Degenerate orbitals and ferromagnetism on a graph of nine sites and 15 bonds

N electrons have the one-particle Hamiltonian T for each spin, and a repulsion U > 0 on every site. Find the lowest eigenvalue E₀ and all ground states for
  (a) T = (c₁†c₂ + c₁†c₃ + c₁†c₄ − c₂†c₅ + c₂†c₆ + c₃†c₄ − c₃†c₅ + c₃†c₇ − c₄†c₆ + c₄†c₈ − c₅†c₆ − c₅†c₇ − c₆†c₈ + c₇†c₉ + c₈†c₉ + h.c.); N = 2
  (b) T = (−c₁†c₂ + c₁†c₃ − c₁†c₄ + c₂†c₅ + c₂†c₆ − c₃†c₄ + c₃†c₅ + c₃†c₇ + c₄†c₆ + c₄†c₈ + c₅†c₆ + c₅†c₇ + c₆†c₈ − c₇†c₉ + c₈†c₉ + h.c.); N = 2
  (c) T = (2c₁†c₂ + c₁†c₃ − c₁†c₄ + 2c₂†c₅ + 4c₂†c₆ − c₃†c₄ + c₃†c₅ − c₃†c₇ + c₄†c₆ + c₄†c₈ + 2c₅†c₆ − c₅†c₇ + c₆†c₈ − c₇†c₉ + c₈†c₉ + h.c.) + 6c₂†c₂ + 3c₆†c₆; N = 2
  (d) T = (c₁†c₂ + c₁†c₃ + c₁†c₄ + c₂†c₅ + c₂†c₆ + c₃†c₄ + c₃†c₅ + c₃†c₇ + c₄†c₆ + c₄†c₈ + c₅†c₆ + c₅†c₇ + c₆†c₈ + c₇†c₉ + c₈†c₉ + h.c.); N = 2

(a) With b = c₁ + c₂, c₁ + c₃ + c₄, c₂ − c₅ + c₆, c₃ − c₅ + c₇, c₄ − c₆ + c₈, c₇ + c₉, c₈ + c₉, Σ b†b has T's hoppings and the diagonal (2, 2, 2, 2, 2, 2, 2, 2, 2). So T = Σ b†b − 2Σ c†c, and as the squares and the repulsion are nonnegative, E₀ ≥ −2N = −4. Equality requires that no site is doubly occupied, and that all electrons are in orbitals that every b annihilates. These are spanned by
  φ₁ = (−1, 1, 1, 0, 1, 0, 0, 0, 0)
  φ₂ = (−1, 1, 1, 0, 0, −1, −1, −1, 1)
Filling each with spin up reaches the bound. Sites 5 and 9 belong to one orbital each, so in a ground state each orbital has just one electron. Where two orbitals overlap, avoiding double occupancy then makes their spins symmetric (Mielke and Tasaki). Some of the overlaps link φ₁ and φ₂ at site 1, so the ground states are one multiplet of spin 1, at E₀ = −4.

(b) With b = c₁ − c₂, c₁ + c₃ − c₄, c₂ + c₅ + c₆, c₃ + c₅ + c₇, c₄ + c₆ + c₈, c₇ − c₉, c₈ + c₉, Σ b†b has T's hoppings and the diagonal (2, 2, 2, 2, 2, 2, 2, 2, 2). So T = Σ b†b − 2Σ c†c, and E₀ ≥ −2N = −4. The null orbitals are
  φ₁ = (−1, −1, 0, −1, 0, 1, 0, 0, 0)
  φ₂ = (1, 1, 0, 1, −1, 0, 1, −1, 1)
Sites 6 and 9 belong to one orbital each. Some of the overlaps link φ₁ and φ₂ at site 1, so the ground states are one multiplet of spin 1, at E₀ = −4.

(c) With b = c₁ + 2c₂, c₁ + c₃ − c₄, 2c₂ + c₅ + 2c₆, c₃ + c₅ − c₇, c₄ + c₆ + c₈, c₇ − c₉, c₈ + c₉, Σ b†b has T's hoppings and the diagonal (2, 8, 2, 2, 2, 5, 2, 2, 2). So T = Σ b†b − 2Σ c†c, and E₀ ≥ −2N = −4. The null orbitals are
  φ₁ = (2, −1, −2, 0, 2, 0, 0, 0, 0)
  φ₂ = (0, 0, 1, 1, 0, 0, 1, −1, 1)
Sites 5 and 9 belong to one orbital each. Overlaps link φ₁ and φ₂ at site 3, so the ground states are one multiplet of spin 1, at E₀ = −4.

(d) With b = c₁ + c₂, c₁ + c₃ + c₄, c₂ + c₅ + c₆, c₃ + c₅ + c₇, c₄ + c₆ + c₈, c₇ + c₉, c₈ + c₉, Σ b†b has T's hoppings and the diagonal (2, 2, 2, 2, 2, 2, 2, 2, 2). So T = Σ b†b − 2Σ c†c, and E₀ ≥ −2N = −4. The null orbitals are
  φ₁ = (1, −1, −1, 0, 1, 0, 0, 0, 0)
  φ₂ = (1, −1, 0, −1, 0, 1, 0, 0, 0)
Sites 5 and 6 belong to one orbital each. Some of the overlaps link φ₁ and φ₂ at site 1, so the ground states are one multiplet of spin 1, at E₀ = −4.